Blume–Capel model on the trillium lattice, with J₁, J₂, J₃, J₄, h and D

The infinite trillium lattice has sites (2,1,−1), (0,0,0), (−1,2,1), (1,−1,2), repeated with periods (4,0,0), (0,4,0) and (0,0,4), with metric R² = x² + y² + z². Each site has a spin S = 0 or ±1, and H = Σ J SᵢSⱼ + Σ D Sᵢ² − Σ h Sᵢ, counting each pair once, with couplings labelled by symmetry class.

class | R² | example | pairs per site
1 | 6 | (2,1,−1) to (0,0,0) | 3
2 | 14 | (0,0,0) to (3,2,1) | 6
3 | 16 | (0,0,0) to (4,0,0) | 3
4 | 22 | (0,0,0) to (−3,3,2) | 3

Bound the ground-state energy per site, E₀, for (J₁, J₂, J₃, J₄, h, D) = (8, 2, −1, −1, 39, 6), (6, 3, 6, 4, 90, 29), (4, 1, 2, 1, 18, 11) and (6, 3, −1, −3, 45, 6).

With spatial averages M = ⟨S⟩, Q = ⟨S²⟩ and C = ⟨SᵢSⱼ⟩, the energy per site is E = 3J₁C₁ + 6J₂C₂ + 3J₃C₃ + 3J₄C₄ − hM + DQ. An inequality that holds in every state of a small cluster can be averaged over all the cluster's symmetry images. That makes it a linear constraint on these moments in any configuration, periodic or not. Below, a, b, c, … are the values on a cluster's sites, in order, and brackets give the classes of their pairs. Each step adds a constraint that the last optimum violates, and minimizes E again. The steps were picked from a wider search, with the final certificate known.

For (8, 2, −1, −1, 39, 6), E = −39M + 6Q + 24C₁ + 12C₂ − 3C₃ − 3C₄. Term by term, E ≥ −81 at the moments (M, Q, C₁, C₂, C₃, C₄) = (1, 0, −1, −1, 1, 1).
On the site a (0,0,0), the integer N = a has ⟨N⟩ = M and ⟨N²⟩ = Q, so N(N−1) ≥ 0 gives L₁ = −M + Q ≥ 0. It was −1 at the last optimum; now linear programming gives E ≥ −75 at (1, 1, −1, −1, 1, 1).
On (2,1,−1), (0,0,0) [in class 1], (a+b−1)(a+b−2) ≥ 0 gives L₂ = 1 − 3M + Q + C₁ ≥ 0. It was −2; now E ≥ −49 at (1/3, 1, −1, −1, 1, 1).
On the sites of L₂, (a+b)(a+b−1) ≥ 0 gives L₃ = −M + Q + C₁ ≥ 0. It was −1/3; now E ≥ −87/2 at (1/2, 1, −1/2, −1, 1, 1).
On (0,0,0), (3,2,1) [in class 2], (a+b)(a+b−1) ≥ 0 gives L₄ = −M + Q + C₂ ≥ 0. It was −1/2; now E ≥ −75/2 at (1/2, 1, −1/2, −1/2, 1, 1).
On the sites of L₂, −a − b + ab ≥ −1 in all 3² states, so L₅ = 1 − 2M + C₁ ≥ 0. It was −1/2; now E ≥ −36 at (0, 1, −1, −1, 1, 1).
On the equilateral triangle a (−2,1,−1), b (0,0,0), c (−1,2,1) [all pairs in class 1], (a+b+c)(a+b+c−1) ≥ 0 gives L₆ = −M + Q + 2C₁ ≥ 0. It was −1; now E ≥ −29 at (1/3, 1, −1/3, −2/3, 1, 1).
On (1,3,−2), (0,0,0), (4,0,0) [ab in class 2; bc in 3; ac in 4], ab − ac − bc ≥ −1 in all 3³ states, so L₇ = 1 + C₂ − C₃ − C₄ ≥ 0. It was −5/3; now E ≥ −24 at (1/3, 1, −1/3, −2/3, 1, −2/3).
On the tetrahedron a (2,1,−1), b (0,0,0), c (−1,2,1), d (1,−1,2), add these lines, whose means follow the arrows:
  −2(a + c + d) − 4b → −10M
  2b² → 2Q
  2(ab + bc + bd) → 6C₁
  ac + ad + cd → 3C₂
Over 3⁴ states the least sum is −3, so L₈ = 3 − 10M + 2Q + 6C₁ + 3C₂ ≥ 0. It was −7/3; now E ≥ −17 at (1/3, 1, −1/3, 1/9, 1, 1/9).
The certificate is E + 17 = 4L₅ + L₆ + 3L₇ + 3L₈ + (1 − Q), in which no term is negative. From above, a search of periodic cells suggests S = −1 where z ≡ 0 mod 3; otherwise S = +1 (12-site cell). Per cell SᵢSⱼ sums to −12 over 36, 8 over 72, 20 over 36 and 20 over 36 pairs, and the moments are (1/3, 1, −1/3, 1/9, 5/9, 5/9), so E₀ = −17.
Relative to the ordering energy (a uniformly random configuration’s energy minus this one’s), 4 + 17 = 21, the gap went 305%, 276%, 152%, 126%, 98%, 90%, 57%, 33%, 0, and dropping one constraint reopens it to 7.6% (L₅), 4.8% (L₆), 15% (L₇) or 33% (L₈). The simpler choice of S = −1 where x ≡ 0 mod 4; otherwise S = +1 (4-site cell) has moments (1/2, 1, 0, 0, 1, 0), so the certificate's nonzero term is L₆ = 1/2, and it lies 1/2 above the lower bound.

For (6, 3, 6, 4, 90, 29), E = −90M + 29Q + 18C₁ + 18C₂ + 18C₃ + 12C₄. With L₁ to L₈, E ≥ −73 at (1, 1, 1, 0, −1, −1).
On (0,0,0), (4,0,0) [in class 3], (a+b)(a+b−1) ≥ 0 gives L₉ = −M + Q + C₃ ≥ 0. It was −1; now E ≥ −55 at (1, 1, 1, 0, 0, −1).
On (0,0,0), (4,0,0), (2,−3,3) [ab in 3; ac, bc in 4], (a+b+c−1)(a+b+c−2) ≥ 0 gives L₁₀ = 2 − 9M + 3Q + 2C₃ + 4C₄ ≥ 0. It was −8; now E ≥ −158/5 at (4/5, 1, 3/5, −1/5, −1/5, 13/20).
On (2,1,−1), (0,0,0), (4,0,0) [ab, ac in 1; bc in 3], (a+b+c−1)(a+b+c−2) ≥ 0 gives L₁₁ = 2 − 9M + 3Q + 4C₁ + 2C₃ ≥ 0. It was −1/5; now E ≥ −31 at (1, 1, 1, 0, 0, 1).
On the tetrahedron a (2,1,−1), b (0,0,0), c (4,0,0), d (2,1,3) [ab, ac in 1; bd, cd in 2; ad, bc in 3], N = a+b+c+d has ⟨N⟩ = 4M and ⟨N²⟩ = 4Q + 4C₁ + 4C₂ + 4C₃, so (N−1)(N−2) ≥ 0 gives L₁₂ = 1 − 6M + 2Q + 2C₁ + 2C₂ + 2C₃ ≥ 0. It was −1; now E ≥ −24 at (1, 1, 1, 1/6, 1/3, 5/6).
On a (1,−1,−2), b (1,3,−2), c (0,0,0), d (4,0,0), e (3,2,1) [ac, de in 1; ad, bc, be, ce in 2; ab, cd in 3; ae, bd in 4], N = a+b+c+d+e has ⟨N⟩ = 5M and ⟨N²⟩ = 5Q + 4C₁ + 8C₂ + 4C₃ + 4C₄, so (N−2)(N−3) ≥ 0 gives L₁₃ = 6 − 25M + 5Q + 4C₁ + 8C₂ + 4C₃ + 4C₄ ≥ 0. It was −4; now E ≥ −37/2 at (1/2, 1/2, 1/4, 1/4, 0, 1/4).
The certificate is E + 37/2 = (25/4)L₁ + L₉ + (5/4)L₁₀ + (7/4)L₁₁ + 2L₁₂ + (7/4)L₁₃. Take S = +1 where x + y + z ≡ 0, 6 mod 8; otherwise S = 0 (8-site cell). Per cell SᵢSⱼ sums to 6 over 24, 12 over 48, 0 over 24 and 6 over 24 pairs, which matches the optimum, so E₀ = −37/2.
Relative to the ordering energy, 58/3 + 37/2 = 227/6, the gap went 144%, 96%, 35%, 33%, 15%, 0, and dropping one constraint reopens it to 4.0% (L₁), 0.99% (L₉), 10% (L₁₀), 3.1% (L₁₁), 0.88% (L₁₂) or 15% (L₁₃). For general couplings the multipliers are (3J₁ + 18J₂ − 24J₃ + 3J₄ − 2h + 10D)/8 on L₁, 3J₃ + h − 6J₁ − 6J₂ − 6J₄ − D on L₉, (9J₁ + 6J₂ + 15J₄ − 2h + 2D)/8 on L₁₀, (2h − 3J₁ − 18J₂ − 9J₄ − 2D)/8 on L₁₁, (9J₁ + 12J₂ + 9J₄ − 2h + 2D)/2 on L₁₂ and (2h − 9J₁ − 6J₂ − 9J₄ − 2D)/8 on L₁₃. Varying h alone, the proof holds for 89 ≤ h ≤ 92.

For (4, 1, 2, 1, 18, 11), E = −18M + 11Q + 12C₁ + 6C₂ + 6C₃ + 3C₄. With L₁ to L₁₃, E ≥ −13/2 at (−1/2, 1/2, −1/2, −1, −1, −1).
On a (1,−1,−2), b (−2,1,−1), c (2,1,−1), d (0,0,0), e (−1,−2,1), f (−1,2,1), g (1,−1,2) [ac, ad, bd, bf, cd, de, df, dg, eg in 1; ab, ae, be, cf, cg, fg in 2; ag, bc, ef in 3; af, bg, ce in 4], N = a+b+c+d+e+f+g has ⟨N⟩ = 7M and ⟨N²⟩ = 7Q + 18C₁ + 12C₂ + 6C₃ + 6C₄, so (N−1)(N−2) ≥ 0 gives L₁₄ = 2 − 21M + 7Q + 18C₁ + 12C₂ + 6C₃ + 6C₄ ≥ 0. It was −17; now E ≥ −1 at (1/3, 1/3, 0, 1/6, 0, 1/9).
The certificate is E + 1 = 3L₁ + (3/2)L₆ + 3L₉ + (1/2)L₁₄. Take S = +1 where x − 2y − z ≡ 1 mod 6; otherwise S = 0 (12-site cell). Per cell SᵢSⱼ sums to 0 over 36, 2 over 72, 0 over 36 and 0 over 36 pairs, and the moments are (1/6, 1/6, 0, 1/36, 0, 0), so E₀ = −1.
Relative to the ordering energy, 22/3 + 1 = 25/3, the gap went 66%, 0, and dropping one constraint reopens it to 1.6% (L₁), 31% (L₉) or 66% (L₁₄). Dropping just L₆ costs nothing. The simpler choice of S = +1 at (2,1,−1), (−1,2,1); otherwise S = 0, with periods (4,4,0), (4,0,4), (0,4,4) (8-site cell) has moments (1/4, 1/4, 1/24, 1/24, 0, 1/24), so the certificate's nonzero term is L₆ = 1/12, and it lies (3/2)·(1/12) = 1/8 above the lower bound.

For (6, 3, −1, −3, 45, 6), E = −45M + 6Q + 18C₁ + 18C₂ − 3C₃ − 9C₄. With L₁ to L₁₄, E ≥ −26 at (3/5, 1, 1/5, −1/15, 1/6, 23/30).
On the tetrahedron a (1,3,−2), b (0,0,0), c (4,0,0), d (1,3,2), add:
  c − (a + b + d) → −2M
  ab + bd → 2C₂
  ad − bc → 0, in class 3
  −(ac + cd) → −2C₄
Over 3⁴ states the least sum is −2, so L₁₅ = 1 − M + C₂ − C₄ ≥ 0. It was −13/30; now E ≥ −333/14 at (9/14, 9/14, 2/7, 1/7, 9/14, 1/2).
On the tetrahedron a (1,3,−2), b (0,0,0), c (4,0,0), d (1,3,2) [ab, bd in 2; ad, bc in 3; ac, cd in 4], 2c² + ab − 2ac + ad − 2bc + bd − 2cd ≥ −1 in all 3⁴ states, so L₁₆ = 1 + 2Q + 2C₂ − C₃ − 4C₄ ≥ 0. It was −1/14; now E ≥ −5013/211 at (135/211, 141/211, 59/211, 27/211, 135/211, 103/211).
On a (2,1,−1), b (0,0,0), c (4,0,0), d (3,−2,1), e (3,2,1), f (1,−1,2), g (2,1,3) [ab, ac, ae, bf, cd, ce, df, eg, fg in 1; ad, af, bd, be, bg, cf, cg, dg, ef in 2; ag, bc, de in 3], N = a+b+c+d+e+f+g has ⟨N⟩ = 7M and ⟨N²⟩ = 7Q + 18C₁ + 18C₂ + 6C₃, so (N−3)(N−4) ≥ 0 gives L₁₇ = 12 − 49M + 7Q + 18C₁ + 18C₂ + 6C₃ ≥ 0. It was −738/211; now E ≥ −109/5 at (11/15, 11/15, 7/15, 1/3, 11/15, 3/5).
On a (1,−1,−2), b (2,1,−1), c (0,0,0), d (4,0,0), e (−1,2,1), f (3,2,1), g (1,−1,2), k (2,1,3) [ab, ac, bc, bd, bf, ce, cg, df, fk, gk in 1; ad, be, bg, cf, ck, dg, dk, eg, ek, fg in 2; ag, bk, cd, ef in 3; ae, af in 4; ak, de in a further class 5, with R² = 30], N = b+c+d+e+f+2g+k−a has ⟨N⟩ = 7M and ⟨N²⟩ = 11Q + 16C₁ + 24C₂ + 2C₃ − 4C₄, so (N−3)(N−4) ≥ 0 gives L₁₈ = 12 − 49M + 11Q + 16C₁ + 24C₂ + 2C₃ − 4C₄ ≥ 0. It was −4/3; now E ≥ −3111/145 at (73/145, 133/145, 1/145, 5/29, 73/145, 97/145).
The certificate is E + 3111/145 = (1281/145)L₅ + (666/145)L₇ + (141/145)L₁₅ + (3/5)L₁₆ + (81/290)L₁₇ + (15/58)L₁₈. Take S = 0 at (2,−3,−1), (1,7,2), (3,−2,9), (2,9,11); S = −1 at (0,−8,−8), (3,−2,−7), (3,2,−7), (2,5,−5), (2,9,−5), (0,−4,−4), (0,0,−4), (1,3,−2), (1,7,−2), (2,−7,−1), (0,0,0), (3,10,1), (1,3,2), (2,−7,3), (2,−3,3), (3,6,5), (3,10,5), (1,−5,6), (1,−1,6), (0,−8,8), (0,8,8), (3,2,9), (1,−5,10), (2,5,11); otherwise S = +1, with periods (4,0,0), (0,20,0), (0,0,20) (100-site cell). Per cell SᵢSⱼ sums to −12 over 300, 104 over 600, 168 over 300 and 164 over 300 pairs, and the moments are (12/25, 24/25, −1/25, 13/75, 14/25, 41/75), so −3111/145 ≤ E₀ ≤ −501/25. The gap, (666/145)·(1/15) + (141/145)·(11/75) + (3/5)·(13/25) + (81/290)·(24/25) + (15/58)·(112/75) = 1026/725, comes from L₇ = 1/15, L₁₅ = 11/75, L₁₆ = 13/25, L₁₇ = 24/25 and L₁₈ = 112/75. The search did not close it.
Relative to the ordering energy, 4 + 501/25 = 601/25, the gap went 25%, 16%, 15%, 7.3%, 5.9%, and dropping one constraint widens it to 17% (L₅), 13% (L₇), 6.4% (L₁₅), 7.7% (L₁₆), 6.5% (L₁₇) or 7.3% (L₁₈). The simpler choice of S = 0 at (0,0,0), (2,1,3); S = −1 at (0,0,−4), (0,4,0), (3,−6,1), (1,7,2), (2,−3,3), (2,1,7); otherwise S = +1, with periods (4,0,0), (0,4,8), (0,12,−4) (28-site cell) has moments (1/2, 13/14, 0, 17/84, 1/2, 4/7), so the certificate's nonzero terms are L₇ = 11/84, L₁₅ = 11/84, L₁₆ = 10/21, L₁₇ = 9/14 and L₁₈ = 9/7, and it lies (666/145)·(11/84) + (141/145)·(11/84) + (3/5)·(10/21) + (81/290)·(9/14) + (15/58)·(9/7) = 3099/2030 above the lower bound.

The searches whose results were kept took 2 s.